Sharing the kinetic energy among the terms of the potential −4/√r + 2r² + r⁶ in two dimensions

In the continuum in two dimensions, H = −∇² + V(r) (ħ = 1, mass ½), with V(r) = −4/√r + 2r² + r⁶. Bound the lowest level E for |m| = 1, |m| = 2 and |m| = 4 by splitting H into three one-term problems. Errors, in brackets, are relative to the kinetic energy.

Bounds are rounded outwards (lower ones down, upper ones up), and the scaled levels ε are rounded down. Errors come from the printed numbers.

Give each term a share x of T = −∇². The lowest level of a sum is at least the sum of the lowest levels, which by scaling are 4^(4/3) ε/x^(1/3) for −4/√r, √2 √x ε for 2r² and x^(3/4) ε for r⁶. Each ε is the level for coefficients of unit size. It depends on λ, where the centrifugal term is (λ² − ¼)/r². For r², ε = 2 + 2λ. Validated node counts bound ε from below in the other cases. The best shares make ⟨T⟩ equal in the pieces' own ground states. Next, λ²/r² can have its own shares y, so that a piece's kinetic part is proportional to x(−d²/dr² − 1/(4r²)) + yλ²/r², and its own λ is λ√(y/x). The best y make the pieces agree on ⟨1/r²⟩ too. Moments are uncertified, as is a piece's slack, which is its energy in the true state minus its lowest level. Errors are measured from the middle of the true level's interval.

For |m| = 1, λ = 1, and the true level has 3.3020 < E < 3.3021, ⟨T⟩ ≈ 5.59 and ⟨1/r²⟩ ≈ 2.72. With ε = −0.34284, 4 and 6.29849, equal shares give −3.140 + 3.266 + 2.763, or E ≥ 2.88 (7.6%), and ⟨T⟩ ≈ 3.14, 4.90 and 6.22. Shares 0.217, 0.259 and 0.524 give −3.623 + 2.879 + 3.879, or E ≥ 3.13 (3.1%), with ⟨T⟩ ≈ 5.56, 5.56 and 5.55, and ⟨1/r²⟩ ≈ 3.43, 2.78 and 2.43. With both kinds of share:
term | x | y | own λ | ε | level | ⟨1/r²⟩ | share of slack
−4/√r | 0.11 | 0.318 | 1.7003 | −0.269875 | −3.5764 | 2.75 | 56%
2r² | 0.25 | 0.265 | 1.0296 | 4.05912 | 2.8702 | 2.75 | 17%
r⁶ | 0.64 | 0.417 | 0.80719 | 5.51707 | 3.9477 | 2.75 | 27%
This sums to E ≥ 3.241 (1.1%), so y removes 65% of the error. The radial function r exp(−½(r/b)²) has ⟨H⟩ ≈ 2/b² − 3.67625/√b + 4b² + 24b⁶. At b = 0.592 that is 5.7067 − 4.7780 + 1.4019 + 1.0331, so E ≤ 3.364 (1.1%). The radial function r exp(−½(r/b)^2.3) has ⟨H⟩ ≈ 2.567087/b² − 3.871224/√b + 3.13978b² + 10.3021b⁶. At b = 0.677 that is 5.60097 − 4.70494 + 1.43905 + 0.99188, so E ≤ 3.327 (0.45%).

For |m| = 2, λ = 2, and the true level has 8.8399 < E < 8.8400, ⟨T⟩ ≈ 9.03 and ⟨1/r²⟩ ≈ 1.43. With ε = −0.248875, 6 and 10.8219, equal shares give −2.279 + 4.899 + 4.747, or E ≥ 7.36 (16%), and ⟨T⟩ ≈ 2.28, 7.35 and 10.7. Shares 0.119, 0.222 and 0.659 give −3.213 + 3.998 + 7.915, or E ≥ 8.70 (1.5%), with ⟨T⟩ ≈ 9.00, 9.00 and 9.01, and ⟨1/r²⟩ ≈ 1.72, 1.50 and 1.36. With both kinds of share:
term | x | y | own λ | ε | level | ⟨1/r²⟩
−4/√r | 0.045 | 0.158 | 3.7476 | −0.176979 | −3.1593 | 1.43
2r² | 0.18 | 0.244 | 2.3286 | 6.65713 | 3.9943 | 1.43
r⁶ | 0.775 | 0.598 | 1.7568 | 9.6532 | 7.9735 | 1.43
This sums to E ≥ 8.808 (0.35%), so y removes 77% of the error. The radial function r² exp(−½(r/b)^2.4) has ⟨H⟩ ≈ 4.34619/b² − 3.4932/√b + 4.17975b² + 18.0541b⁶. At b = 0.693 that is 9.0499 − 4.1962 + 2.0073 + 1.9997, so E ≤ 8.861 (0.23%).

For |m| = 4, λ = 4, and the true level has 21.1846 < E < 21.1847, ⟨T⟩ ≈ 17.5 and ⟨1/r²⟩ ≈ 0.831. With ε = −0.170467, 10 and 21.9019, equal shares give −1.56 + 8.16 + 9.61, or E ≥ 16.2 (28%), and ⟨T⟩ ≈ 1.56, 12.2 and 21.6. Shares 0.0545, 0.164 and 0.7815 give −2.855 + 5.727 + 18.204, or E ≥ 21.07 (0.66%), with ⟨T⟩ ≈ 17.5, 17.5 and 17.5, and ⟨1/r²⟩ ≈ 0.946, 0.873 and 0.816. With both kinds of share:
term | x | y | own λ | ε | level | ⟨1/r²⟩
−4/√r | 0.016 | 0.0655 | 8.0932 | −0.111638 | −2.8131 | 0.832
2r² | 0.11 | 0.18 | 5.1168 | 12.2336 | 5.7381 | 0.833
r⁶ | 0.874 | 0.7545 | 3.7165 | 20.1836 | 18.2445 | 0.832
This sums to E ≥ 21.169 (0.089%), so y removes 86% of the error. The radial function r⁴ exp(−½(r/b)^2.6) has ⟨H⟩ ≈ 9.18314/b² − 3.18646/√b + 5.51162b² + 31.506b⁶. At b = 0.724 that is 17.5192 − 3.7449 + 2.8891 + 4.5376, so E ≤ 21.201 (0.093%).